Band minimum with Rashba spin–orbit coupling and a Zeeman term, in a square lattice with plane group p4mm

A spin-½ particle in the infinite plane has H = p² + p₁σy − p₂σx + 0.4 σz + V, where p₁ and p₂ are the components of −i∇ along ∇x and across it (on the side of ∇y), and

V = −0.4 C₁ + 0.6 C₂ + 0.2 C₃ − 0.2 C₄
C₁ = cos x + cos y
C₂ = cos x cos y
C₃ = cos 2x + cos 2y
C₄ = cos 2x cos 2y

Lengths are in units of a/2π and energies of (2πħ/a)²/2m, for a square of side a. Reciprocal vectors G = (h, j) have integer entries, and |G|² = h² + j². Bound its least energy E₁ over all Bloch vectors.

Bounds are rounded outwards (lower ones down, upper ones up), and squared distances are rounded up. Percentages come from the printed numbers.

Term by term V ≥ −(0.4×2 + 0.6×1 + 0.2×2 + 0.2×1) = −2, and subdividing the cell proves V ≥ v = −0.674. First bound E₀, the least energy of p² + V, whose eigenfunction is positive and so fully symmetric.

function | t = p² | mean square
f₁ = 1 | 0 | 1
f₂ = cos x + cos y | 1 | 1
f₃ = cos x cos y | 2 | 1/4
f₄ = cos 2x + cos 2y | 4 | 1
f₅ = cos 2x cos y + cos x cos 2y | 5 | 1/2
f₆ = cos 2x cos 2y | 8 | 1/4
f₇ = cos 3x + cos 3y | 9 | 1
f₈ = cos 3x cos 2y + cos 2x cos 3y | 13 | 1/2

C₁f₁ = f₂
C₂f₁ = f₃
C₃f₁ = f₄
C₄f₁ = f₆
Vf₁ = −0.4 f₂ + 0.6 f₃ + 0.2 f₄ − 0.2 f₆
C₁f₂ = f₁ + 2 f₃ + (1/2) f₄
C₂f₂ = (1/2) f₂ + (1/2) f₅
C₃f₂ = (1/2) f₂ + f₅ + (1/2) f₇
C₄f₂ = (1/2) f₅ + (1/2) f₈
Vf₂ = −0.4 f₁ + 0.4 f₂ − 0.8 f₃ − 0.2 f₄ + 0.4 f₅ + 0.1 f₇ − 0.1 f₈

Orthogonal to f₁ and f₂, p² + V ≥ t + v ≥ 2 − 0.674 = 1.326. So E = −0.142 is a lower bound if the Schur complement of p² + V − E on f₁ and f₂ is nonnegative. Each other function lowers that by at most the product of its couplings over t + v − E, which leaves [[a, b], [b, c]], with
a = 0.142 − 0.09/1.468 − 0.04/3.468 − 0.01/7.468 ≥ 0.0678
c = 1.542 − 0.16/1.468 − 0.04/3.468 − 0.08/4.468 − 0.01/8.468 − 0.005/12.468 ≥ 1.4019
|b| = |−0.4 + 0.12/1.468 + 0.04/3.468| ≤ 0.3068
As a > 0 and ac ≥ b², E₀ ≥ −0.142. From above, f₁ + u f₂ has energy (−0.8 u + 1.4 u²)/(1 + u²), and u = 0.27 gives E₀ ≤ −0.106. More functions give −0.1298 ≤ E₀ ≤ −0.1297.

Without V the least energy is min [p² − √(p² + 0.16)] = −0.41, so E₁ ≥ −1.084. Multiplying the minimizing spinor plane wave by that eigenfunction gives E₁ ≤ E₀ − 0.41 ≤ −0.539. Completing squares, H = (p₁ + 0.5σy)² + (p₂ − 0.5σx)² − 0.5 + 0.4σz + V. A gauge field, even a matrix one, can't bring the kinetic energy below that of the spinor's modulus, so this diamagnetic inequality gives E₁ ≥ E₀ − 0.5 − 0.4 ≥ −1.030. Or give a share s of p² to the spin terms and the rest to V, and add the two parts' least energies. These rows include the best of s = 0.1, 0.2, …, 0.9:

s | spin part ≥ | lattice part ≥ | E₁ ≥
0.6 | −0.513 | −0.200 | −0.713
0.8 | −0.441 | −0.248 | −0.689

V's symmetries, with the spin turned to match and time reversed for each reflection, leave 1/8 of the zone, a triangle with corners Γ = (0, 0), X = (1/2, 0) and M = (1/2, 1/2). Keep 138 spinor waves, and use H ≥ p² − |p| − 1.074 on the rest, with |p| ≥ |G| − max |k|, in a Schur complement at energy 0.5, to get a lower matrix. Cut the domain into cells, and let μ be the lower matrix's least eigenvalue at k, which is at most the lowest band there. For any point c, μ − |k − c|² is concave in k, so its least value at the corners bounds the whole cell. With rounded entries, eight triangles give E₁ ≥ −0.604:

corners | μ there | c | squared distance to c | least difference
Γ, (1/4, 0), (1/8, 1/8) | −0.575, −0.584, −0.581 | (0.14, 0.01) | 0.020, 0.013, 0.014 | −0.597
(1/8, 1/8), (1/4, 0), (1/4, 1/4) | −0.581, −0.584, −0.588 | (0.25, 0.13) | 0.016, 0.017, 0.015 | −0.603
(1/4, 0), (3/8, 1/8), (1/4, 1/4) | −0.584, −0.588, −0.588 | (0.26, 0.13) | 0.017, 0.014, 0.015 | −0.603
(1/4, 0), X, (3/8, 1/8) | −0.584, −0.589, −0.588 | (0.38, 0.01) | 0.017, 0.015, 0.014 | −0.604
(1/4, 1/4), (3/8, 1/8), (1/2, 1/4) | −0.588, −0.588, −0.584 | (0.37, 0.24) | 0.015, 0.014, 0.017 | −0.603
(1/4, 1/4), (1/2, 1/4), (3/8, 3/8) | −0.588, −0.584, −0.578 | (0.37, 0.25) | 0.015, 0.017, 0.016 | −0.603
(3/8, 1/8), X, (1/2, 1/4) | −0.588, −0.589, −0.584 | (0.49, 0.12) | 0.014, 0.015, 0.017 | −0.604
(3/8, 3/8), (1/2, 1/4), M | −0.578, −0.584, −0.555 | (0.47, 0.32) | 0.013, 0.006, 0.034 | −0.591

Ritz's value at X gives E₁ ≤ −0.58831. The slack is the distance to the best upper bound, as a share of E₀ − E₁ ≈ 0.459. Now bisect the worst cell repeatedly, each half keeping its parent's bound if that is better. Here the corner values and distances aren't rounded.

method | E₁ ≥ | slack | time
diamagnetic | −1.030 | 96% | –
sharing, s = 0.8 | −0.689 | 22% | –
one triangle | −0.691 | 22% | 21 ms
eight triangles | −0.602 | 3.0% | 0.2 s
30 triangles | −0.5913 | 0.65% | 0.9 s
120 triangles | −0.58850 | 0.041% | 3.4 s

So −0.58850 ≤ E₁ ≤ −0.58831. At Γ the band is at least −0.575, so the minimum isn't there. The spin terms gain between 1.11 and 1.12 times what they do without V. At other couplings:

spin–orbit terms times | E₀ − E₁ | without V | a near-best k
0.5 | [0.408, 0.409] | 0.400 | (0, 0)
1 | [0.458, 0.459] | 0.410 | (0.50, 0)
1.5 | [0.743, 0.744] | 0.634 | (0.50, 0.50)